A few dressed operators in place of all of T1 and T2: 8 electrons in 6 orbitals of the cation [CH2+]OSF

The cation CH₂FOS⁺ (SMILES [CH2+]OSF). Bond lengths in Å: C–O 1.27; O–S 1.57. We keep 8 electrons in 6 atom-centred combinations of RHF/6-31G* orbitals, and freeze the other 32. They are 1 = sp(O→S), 2 = p(S→O), 3 = s(S), 4 = pz(C), 5 = pz(O), 6 = pz(S).

H = Σ h_pq E_pq + ½ Σ (pq|rs)(E_pq E_rs − δ_qr E_ps), where E_pq = a_p†a_q + b_p†b_q, and a and b annihilate up and down electrons. Our bounds are for this finite model, defined by these rounded integrals, with h_pq = h_qp, (pq|rs) = (qp|rs) = (rs|pq) and all others zero. Repulsion integrals under 2 were replaced by their mean field. All energies are in millihartree.
h11 = −4727, h22 = −3520, h33 = −3679, h44 = −2357, h55 = −4022, h66 = −3327, h12 = −557, h13 = −60, h23 = −355, h45 = −109, h46 = 13, h56 = −104
(11|11) = 1008, (11|22) = 449, (11|33) = 333, (11|44) = 321, (11|55) = 777, (11|66) = 353, (22|22) = 521, (22|33) = 483, (22|44) = 208, (22|55) = 360, (22|66) = 456, (33|33) = 584, (33|44) = 179, (33|55) = 275, (33|66) = 494, (44|44) = 626, (44|55) = 363, (44|66) = 186, (55|55) = 825, (55|66) = 300, (66|66) = 506
(12|12) = 22, (13|13) = 7, (15|15) = 92, (16|16) = 2, (23|23) = 81, (25|25) = 7, (26|26) = 34, (36|36) = 107, (45|45) = 6, (56|56) = 4
(11|12) = 45, (11|13) = −32, (11|23) = 77, (11|45) = −22, (11|56) = 3, (22|12) = 27, (22|13) = 7, (22|23) = 38, (22|45) = −3, (22|56) = 8, (33|12) = −6, (33|13) = 5, (33|23) = −14, (33|56) = −2, (44|12) = 11, (44|13) = −11, (44|23) = 26, (44|46) = 3, (44|56) = −3, (55|12) = 25, (55|13) = −29, (55|23) = 58, (55|45) = −15, (55|56) = −8, (66|12) = 9, (66|13) = 3, (66|23) = 18, (66|56) = 4
(12|23) = 27, (12|56) = 6, (13|23) = −14, (14|15) = −8, (15|16) = 4, (15|25) = 12, (15|26) = 14, (15|35) = −3, (15|36) = 13, (16|25) = 2, (23|56) = 8, (24|36) = 2, (25|26) = 8, (25|36) = 13, (26|35) = 3, (26|36) = 20, (35|36) = −4

Can we bound the energy E of the lowest singlet to within 0.15 with a few well-chosen sums of cubic operators? The variational 2-RDM (two-electron reduced density matrix) lower bound, or bootstrap, is a semidefinite program. Its unknowns are the one- and two-body moments (expectation values), and it minimizes ⟨H⟩ under conditions that the true state meets. The moments that it finds, the minimizer, need not be those of any state. They can be taken real, and averaged over spin rotations and the changes of orbitals' signs that leave H unchanged. We start with the sum rules ⟨N⟩ = 8, ⟨E_pq N⟩ = 8⟨E_pq⟩ and ⟨S²⟩ = 0, and with ⟨O†O⟩ ≥ 0 for every O that removes two electrons (the P condition), adds two (Q) or moves one (G). The three-index conditions T1 and T2 are large, so we impose them only on a few chosen operators, such as eigenvectors of their matrices at the current minimizer. Each can give a separate inequality, or a row of a small matrix, which covers their combinations too. At each step we try further conditions, shortlist them by their results, and from that list keep the cheapest that meets the target, or else the cheapest that gains at least half as much as the best.

For orbital 1, say, α1 = a1†a1, β1 = b1†b1, α1′ = 1 − α1, n1 = E11, m1 = 2 − n1, q1 = n1 − 1, S1 is its spin, and z1 and s1 project on zero and single occupation. A configuration lists the number of electrons in each orbital. The upper bound comes from a trial state, here the lowest singlet eigenvector, at −19709.955. Its main configurations, with their weights rounded down, are 202112 26.7%, 202022 22.4%, 112022 18.0%, 112112 15.4%, 112121 5.2%, 202121 4.6%. Numbers are computed in floating point unless they are called proved. Proved bounds are rounded outwards. Unproved energies and gains can be off by 1 in their last digit, as we round them so that they add up. Working uses the printed numbers, an expectation value given without working uses the unrounded moments, and a 0 may be a small number rounded.

Step 1. P, Q and G give −19712.004, which leaves a gap of 2.049. We show a few of the moments, rounded, in units of 10⁻⁵. We mostly pick ones that differ a lot from the trial state's, or that a test below depends on.
moment | meaning | trial state | minimizer
z6 | pz(S) empty | 114 | 178
S1·S4 | spin correlation of sp(O→S) and pz(C) | −784 | −1539
S1·S5 | spin correlation of sp(O→S) and pz(O) | 662 | 1278
S2·S4 | spin correlation of p(S→O) and pz(C) | 738 | 1376
S4·S6 | spin correlation of pz(C) and pz(S) | −8049 | −8256
E23² | a pair from s(S) to p(S→O) | −7562 | −8215
E26² | a pair from pz(S) to p(S→O) | −3715 | −5025
Against the trial state, the minimizer changes the terms of H that move no electrons by −1.82. Among the others, it saves most on moving a pair from s(S) to p(S→O) (−0.53), then a pair from pz(S) to p(S→O) (−0.45), then an electron from s(S) to sp(O→S) (−0.36).

Erdahl's T1 condition is ⟨O†O + OO†⟩ ≥ 0 for any sum O of products of three annihilators. The three-body terms cancel. T2 is like T1, but for products of a creator followed by two annihilators.
We count one eigenvector for each spin multiplet, and mark the quartets with a star. T1's lowest eigenvalues are −192, −177, −147, −145, −126, −87, −64, −62, −50, −16, −5.9. T2's lowest eigenvalues are −458, −448, −438, −388, −345, −287, −286, −266, −251, −248, −239*, −239*. The lowest eigenvector of T2 begins 0.38 b4†b5b4 − 0.37 a5†b4a4 + 0.22 a4†a5b4 − 0.20 a4†b5a5 − 0.19 a5†b5a4. These terms carry 41% of its weight, and on their own give ⟨O†O + OO†⟩ = 18857, so the small terms are what makes it negative.

To find the numbered tests, we scan thousands of simple three-index inequalities at the minimizer, and pick a few that it breaks, favouring short ones with a large estimated gain.

(1) This tests the amplitude for moving an electron from pz(C) to pz(O) with the T2 operators u = b6†a4a6, v = b5†a4a5 and w = b6†a5a6, writing (u,v) for ⟨u†v + vu†⟩.
(u,u) = ⟨α4α6β6′ + α4′α6′β6⟩ = ⟨½ m6 − z6 + ⅔ S4·S6⟩ = ½(12385) − 178 + ⅔(−8256) = 510.5
(v,v) = ⟨α4α5β5′ + α4′α5′β5⟩ = ⟨½ s5 + ⅔ S4·S5⟩ = ½(44976) + ⅔(−32780) ≈ 635
(w,w) = ⟨α5α6β6′ + α5′α6′β6⟩ = ⟨½ m6 − z6 + ⅔ S5·S6⟩ = ½(12385) − 178 + ⅔(−883) ≈ 5426
(u,v) = ⟨−a5†b6†b5a6⟩ = ⟨⅔ S5·S6⟩ = ⅔(−883) ≈ −589
(u,w) = ⟨−a5†a4α6′ + a5†a4β6′⟩ = ⟨⅙ E54m6 − ⅓ E56E64⟩ = ⅙(3288) − ⅓(−3517) ≈ 1720
(v,w) = ⟨a6†b5†b6a4⟩ = ⟨−⅙ E54m6 + ⅓ E56E64⟩ = −⅙(3288) + ⅓(−3517) ≈ −1720
For O = 6u + 3v − w, (O,O) = 36(510.5) + 9(635) + 5426 + 36(−589) − 12(1720) − 6(−1720) = −2005, which is impossible. The trial state gives 508. Mixing in 2005/2513 ≈ 80% of the trial state would repair it, so alone it can close at most that much of the gap.

T2′ extends T2 by letting each of its two squares add its own single annihilators, on any of the same orbitals, to O. Three sets in braces give the orbitals for each of O's three factors.
A condition's cost is its number of Lagrange multipliers: one for an equation or inequality, and r(r + 1)/2 for each spin block with r rows, which makes 2034 for P, Q and G. Its gain is the rise in the bound when we add it and solve again.
condition | cost | gain
lowest T1 eigenvector | 1 | 0.142
lowest T2 eigenvector | 1 | 0.209
(1) alone | 1 | 0.082
10 lowest T1 eigenvectors as separate inequalities | 10 | 0.380
10 lowest T2 eigenvectors as separate inequalities | 10 | 0.560
11 lowest T1 eigenvectors as separate inequalities | 11 | 0.380
20 lowest T2 eigenvectors as separate inequalities | 20 | 0.649
T1 on {4}{5,6}{4,5,6} | 22 | 0.224
10 lowest T1 eigenvectors as one matrix | 55 | 0.540
10 lowest T2 eigenvectors as one matrix | 55 | 0.744
T2′ on the commutators [H, a_p] | 171 | 0.000
We keep the 10 lowest T2 eigenvectors as separate inequalities, and the gap falls to 1.489.

Step 2. The unit is now 10⁻⁴.
moment | meaning | trial state | minimizer
s4 | pz(C) singly occupied | 5442 | 5493
S1·S4 | spin correlation of sp(O→S) and pz(C) | −78 | −121
S2·S5 | spin correlation of p(S→O) and pz(O) | −69 | −106
E23² | a pair from s(S) to p(S→O) | −756 | −804
E54m4 | an electron from pz(C) to pz(O), times holes in pz(C) | 6070 | 6054

T1's lowest eigenvalues are −13, −11, −8.8, −5.6, −4.0, −2.8, −1.1. T2's lowest eigenvalues are −21, −19, −18, −16, −16, −15, −14, −14, −12, −12*, −11, −11. The lowest eigenvector of T2 begins 0.55 a2†b4a4 − 0.30 a2†b2a2 − 0.27 b4†b4b2 − 0.23 a4†a4b2 − 0.21 a1†b2a1. These terms carry 56% of its weight, and on their own give ⟨O†O + OO†⟩ = 699.

(2) This tests the amplitude for moving an electron from pz(C) to pz(O) with the T1 operators u = a4b4a5, v = a4b4a6 and w = a4a5b5.
(u,u) = ⟨α4β4α5 + α4′β4′α5′⟩ = ⟨½ − ½ s4 + ½ q4q5⟩ = 51
(v,v) = ⟨α4β4α6 + α4′β4′α6′⟩ = ⟨½ + ½ q4 − ½ s4 − ½ q4m6⟩ = 230
(w,w) = ⟨α4α5β5 + α4′α5′β5′⟩ = ⟨½ − ½ s5 + ½ q4q5⟩ = 547
(u,v) = ⟨−a5†a6 + a5†a6α4 + a5†a6β4⟩ = ⟨½ E56q4⟩ = 109
(u,w) = ⟨b5†b4 − b5†b4α4 − b5†b4α5⟩ = ⟨−½ E54n5 + ½ E54m4⟩ = −175
(v,w) = ⟨−a5†b5†b4a6⟩ = ⟨−½ E54E56⟩ = −289
For O = 5u − v + w, (O,O) = 25(51) + 230 + 547 − 10(109) + 10(−175) − 2(−289) = −210, which is impossible. The trial state gives 48. So alone it can close at most 210/258 ≈ 81% of the gap.

Eigenvectors halfway to the trial state are taken at the mean of its moments and the minimizer's.
To search for good orbitals for a type of condition, we estimate the gains of many choices, solve with up to three of the most promising, and list the best. Other candidates may just take the orbitals of a numbered test. In all we solve with 12 conditions, and list 10.
condition | cost | gain
lowest T1 eigenvector | 1 | 0.208
(2) alone | 1 | 0.085
7 lowest T1 eigenvectors as separate inequalities | 7 | 0.253
10 lowest T2 eigenvectors as separate inequalities | 10 | 0.319
20 lowest T2 eigenvectors as separate inequalities | 20 | 0.379
7 lowest T1 eigenvectors as one matrix | 28 | 0.352
7 lowest T1 eigenvectors halfway to the trial state as one matrix | 28 | 0.393
10 lowest T2 eigenvectors as one matrix | 46 | 0.447
10 lowest T2 eigenvectors in one matrix with those kept | 191 | 0.589
T1 on {1,5}{2,4}{1,2,4,5,6} | 336 | 0.287
We keep the 10 lowest T2 eigenvectors as separate inequalities, and the gap falls to 1.170.

Step 3.
moment | meaning | trial state | minimizer
s4 | pz(C) singly occupied | 5442 | 5476
S1·S4 | spin correlation of sp(O→S) and pz(C) | −78 | −101
S1·S5 | spin correlation of sp(O→S) and pz(O) | 66 | 85
E23² | a pair from s(S) to p(S→O) | −756 | −797
E56E45 | electrons from pz(S) to pz(O) and from pz(O) to pz(C) | 4469 | 4482

T1's lowest eigenvalues are −11, −10, −7.8, −5.9, −1.7, −0.8. T2's lowest eigenvalues are −23, −14, −13, −12, −12, −11, −11*, −11, −11*, −10, −9.9, −9.6. The lowest eigenvector of T2 begins 0.27 a2†b2a2 + 0.25 a1†b5a5 − 0.22 a5†b5a2 − 0.21 a2†a5b4 + 0.21 a5†a5b2. These terms carry 27% of its weight, and on their own give ⟨O†O + OO†⟩ = 453.

(3) This tests the amplitude for moving an electron from pz(S) to pz(C) with the T1 operators u = a4b4a5, v = a4b5a6 and w = b4a5a6.
(u,u) = ⟨α4β4α5 + α4′β4′α5′⟩ = ⟨½ − ½ s4 + ½ q4q5⟩ = 53
(v,v) = ⟨α4β5α6 + α4′β5′α6′⟩ = ⟨¼ + ¼ q4 + ¼ q5 + ¼ q4q5 − ¼ q4m6 − ¼ q5m6 − ⅓ S4·S5 + ⅓ S4·S6 − ⅓ S5·S6⟩ = 2247
(w,w) = ⟨β4α5α6 + β4′α5′α6′⟩ = ⟨¼ + ¼ q4 + ¼ q5 + ¼ q4q5 − ¼ q4m6 − ¼ q5m6 − ⅓ S4·S5 − ⅓ S4·S6 + ⅓ S5·S6⟩ = 2730
(u,v) = ⟨a5†b4†b5a6⟩ = ⟨⅙ E46 + ⅙ E46q5 + ⅓ E56E45⟩ = 345
(u,w) = ⟨−a4†a6 + a4†a6β4 + a4†a6α5⟩ = ⟨−⅓ E46 + ½ E46n4 + ⅙ E46q5 − ⅙ E56E45⟩ = −391
(v,w) = ⟨−a4†b5†b4a5⟩ = ⟨⅔ S4·S5⟩ = −2182
For O = 13u − v + w, (O,O) = 169(53) + 2247 + 2730 − 26(345) + 26(−391) − 2(−2182) = −838, which is impossible. The trial state gives 326.

We solve with 12 conditions, and list 10.
condition | cost | gain
lowest T1 eigenvector | 1 | 0.090
6 lowest T1 eigenvectors as separate inequalities | 6 | 0.145
(3) with any coefficients | 6 | 0.055
4 lowest T1 eigenvectors halfway to the trial state as one matrix | 10 | 0.187
10 lowest T2 eigenvectors as separate inequalities | 10 | 0.260
6 lowest T1 eigenvectors as one matrix | 21 | 0.178
10 lowest T2 eigenvectors as one matrix | 39 | 0.316
20 lowest T2 eigenvectors as one matrix | 159 | 0.461
T1 on {4,5}{2,4,5}{1,4,5,6} | 281 | 0.128
10 lowest T2 eigenvectors in one matrix with those kept | 384 | 0.501
We keep the 10 lowest T2 eigenvectors as separate inequalities, and the gap falls to 0.910.

Step 4. The unit is now 10⁻⁵.
moment | meaning | trial state | minimizer
q5 | excess electrons in pz(O) | 51728 | 51880
S1·S4 | spin correlation of sp(O→S) and pz(C) | −784 | −1044
S2·S4 | spin correlation of p(S→O) and pz(C) | 738 | 961
S4·S6 | spin correlation of pz(C) and pz(S) | −8049 | −8145
E23² | a pair from s(S) to p(S→O) | −7562 | −7918
Against the trial state, the minimizer changes the terms of H that move no electrons by −1.23. Among the others, it saves most on moving a pair from s(S) to p(S→O) (−0.29), then an electron from s(S) to sp(O→S) (−0.16), then two electrons from pz(O) and pz(S) to p(S→O) (−0.10).

T1's lowest eigenvalues are −70, −62, −31, −24, −6.4, −5.8. T2's lowest eigenvalues are −101, −95, −83, −73, −71, −69, −66, −63*, −61*, −61, −58, −56. The lowest eigenvector of T2 begins 0.47 a2†b4a4 − 0.24 a1†b4a4 − 0.22 b1†b5b4 − 0.19 a1†a5b4 − 0.19 a4†b5a2. These terms carry 40% of its weight, and on their own give ⟨O†O + OO†⟩ = 1223.

(4) This tests the amplitude for moving an electron from pz(C) to pz(O) with the T2 operators u = b6†a4a5, v = b6†a4a6 and w = b6†a5a6.
(u,u) = ⟨α4α5β6′ + α4′α5′β6⟩ = ⟨¼ − ¼ q4 − ¼ q5 + ¼ q4q5 + ¼ q4m6 + ¼ q5m6 + ⅓ S4·S5 + ⅓ S4·S6 + ⅓ S5·S6⟩ = 16
(v,v) = ⟨α4α6β6′ + α4′α6′β6⟩ = ⟨½ m6 − z6 + ⅔ S4·S6⟩ = 579
(w,w) = ⟨α5α6β6′ + α5′α6′β6⟩ = ⟨½ m6 − z6 + ⅔ S5·S6⟩ = 5439
(u,v) = ⟨−a5†a6 + a5†a6α4 + a5†a6β6′⟩ = ⟨−⅓ E56 + ½ E56m6 + ⅙ E56q4 − ⅙ E46E54⟩ = 117
(u,w) = ⟨a4†a6 − a4†a6α5 − a4†a6β6′⟩ = ⟨⅓ E46 − ½ E46m6 − ⅙ E46q5 + ⅙ E56E45⟩ = 437
(v,w) = ⟨−a5†a4α6′ + a5†a4β6′⟩ = ⟨⅙ E54m6 − ⅓ E56E64⟩ = 1726
For O = 5u + 2v − w, (O,O) = 25(16) + 4(579) + 5439 + 20(117) − 10(437) − 4(1726) = −779, which is impossible. The trial state gives 469.

We solve with 10 conditions, and list 9.
condition | cost | gain
lowest T1 eigenvector | 1 | 0.086
6 lowest T1 eigenvectors as separate inequalities | 6 | 0.092
(4) with any coefficients | 6 | 0.016
10 lowest T2 eigenvectors as separate inequalities | 10 | 0.125
6 lowest T1 eigenvectors as one matrix | 21 | 0.101
10 lowest T2 eigenvectors as one matrix | 39 | 0.172
10 lowest T2 eigenvectors halfway to the trial state as one matrix | 39 | 0.225
T1 on {1,4}{4,5}{2,5,6} | 218 | 0.087
10 lowest T2 eigenvectors in one matrix with those kept | 645 | 0.392
We keep the 10 lowest T2 eigenvectors halfway to the trial state as one matrix, and the gap falls to 0.685.

Step 5.
moment | meaning | trial state | minimizer
q4 | excess electrons in pz(C) | −39817 | −39733
S1·S4 | spin correlation of sp(O→S) and pz(C) | −784 | −925
S2·S4 | spin correlation of p(S→O) and pz(C) | 738 | 864
S4·S6 | spin correlation of pz(C) and pz(S) | −8049 | −8110
E23² | a pair from s(S) to p(S→O) | −7562 | −7826

T1's lowest eigenvalues are −65, −48, −22, −12, −11, −8.5. T2's lowest eigenvalues are −74, −74, −66, −57, −55, −51, −51, −47, −47*, −45*, −44, −42.

(5) This tests the amplitude for moving two electrons from pz(O) and pz(S) to pz(C) with the T2 operators u = b6†a4a5, v = b6†a4a6 and w = b4†a5a6.
(u,u) = ⟨α4α5β6′ + α4′α5′β6⟩ = ⟨¼ − ¼ q4 − ¼ q5 + ¼ q4q5 + ¼ q4m6 + ¼ q5m6 + ⅓ S4·S5 + ⅓ S4·S6 + ⅓ S5·S6⟩ = 28
(v,v) = ⟨α4α6β6′ + α4′α6′β6⟩ = ⟨½ m6 − z6 + ⅔ S4·S6⟩ = 574
(w,w) = ⟨β4′α5α6 + β4α5′α6′⟩ = ⟨¼ − ¼ q4 + ¼ q5 − ¼ q4q5 + ¼ q4m6 − ¼ q5m6 + ⅓ S4·S5 + ⅓ S4·S6 + ⅓ S5·S6⟩ = 42621
(u,v) = ⟨−a5†a6 + a5†a6α4 + a5†a6β6′⟩ = ⟨−⅓ E56 + ½ E56m6 + ⅙ E56q4 − ⅙ E46E54⟩ = 124
(u,w) = ⟨a4†b4†b6a6⟩ = ⟨½ E46²⟩ = 1296
(v,w) = ⟨−a4†b4†b6a5⟩ = ⟨−½ E45E46⟩ = 4832
For O = 12u + 6v − w, (O,O) = 144(28) + 36(574) + 42621 + 144(124) − 24(1296) − 12(4832) = −3915, which is impossible. The trial state gives 2460.

condition | cost | gain
lowest T1 eigenvector | 1 | 0.055
6 lowest T1 eigenvectors as separate inequalities | 6 | 0.086
(5) with any coefficients | 6 | 0.009
10 lowest T2 eigenvectors as separate inequalities | 10 | 0.119
6 lowest T1 eigenvectors as one matrix | 21 | 0.113
10 lowest T2 eigenvectors as one matrix | 39 | 0.157
10 lowest T2 eigenvectors halfway to the trial state as one matrix | 39 | 0.216
T2 on {4,6}†{4}{5,6} | 46 | 0.008
10 lowest T2 eigenvectors in one matrix with those kept | 974 | 0.334
We keep the 10 lowest T2 eigenvectors halfway to the trial state as one matrix, and the gap falls to 0.469.

Step 6. The unit is now 10⁻⁴.
moment | meaning | trial state | minimizer
m6 | holes in pz(S) | 1205 | 1239
S2·S6 | spin correlation of p(S→O) and pz(S) | −9 | −1
S4·S6 | spin correlation of pz(C) and pz(S) | −805 | −824
E13 | an electron from s(S) to sp(O→S) | −5 | 0
E56 | an electron from pz(S) to pz(O) | 2334 | 2361

T1's lowest eigenvalues are −3.9, −3.8, −2.0, −2.0, −1.0. T2's lowest eigenvalues are −6.0, −5.7, −5.0, −4.4, −3.8, −3.7, −3.6*, −3.4, −3.3, −3.1, −3.0*, −2.9. The lowest eigenvector of T2 begins 0.44 b5†b5b4 + 0.37 a5†b5a4 + 0.26 a5†b4a4 + 0.20 a6†b6a6 − 0.19 b5†b6b4. These terms carry 47% of its weight, and on their own give ⟨O†O + OO†⟩ = 1912.

We solve with 9 conditions, and list 8.
condition | cost | gain
lowest T2 eigenvector | 1 | 0.043
5 lowest T1 eigenvectors as separate inequalities | 5 | 0.055
4 lowest T1 eigenvectors halfway to the trial state as one matrix | 10 | 0.070
10 lowest T2 eigenvectors as separate inequalities | 10 | 0.067
5 lowest T1 eigenvectors as one matrix | 15 | 0.056
10 lowest T2 eigenvectors as one matrix | 46 | 0.074
T1 on {4,5}{1,4,6}{1,5,6} | 181 | 0.015
10 lowest T2 eigenvectors in one matrix with those kept | 1414 | 0.205
We keep the 10 lowest T2 eigenvectors in one matrix with those kept, and the gap falls to 0.264.

We stop here, at our limit of six steps.

These six additions cost 1522, and fall short of the target. Leaving out each addition in turn would lose 0.000, 0.000, 0.000, 0.000, 0.000 and 0.205. For comparison, P, Q and G would leave 1.045 with all of T1 at a cost of 2695, or 0.025 with all of T2′ at a cost of 30201.

For the conditions that we kept, the Lagrange multipliers write H as a constant plus terms with nonnegative expectation values (a sum-of-squares certificate, too long to print). Rounding them and the trial state, checking in exact arithmetic and rounding the result outwards proves −19710.219 ≤ E ≤ −19709.954.
Evaluating the certificate in the trial state shows where the remaining gap is, rounded so as to add up: 0.030 in P, 0.033 in Q, 0.079 in G and 0.122 in step 6's addition. The other conditions have under 0.001 each.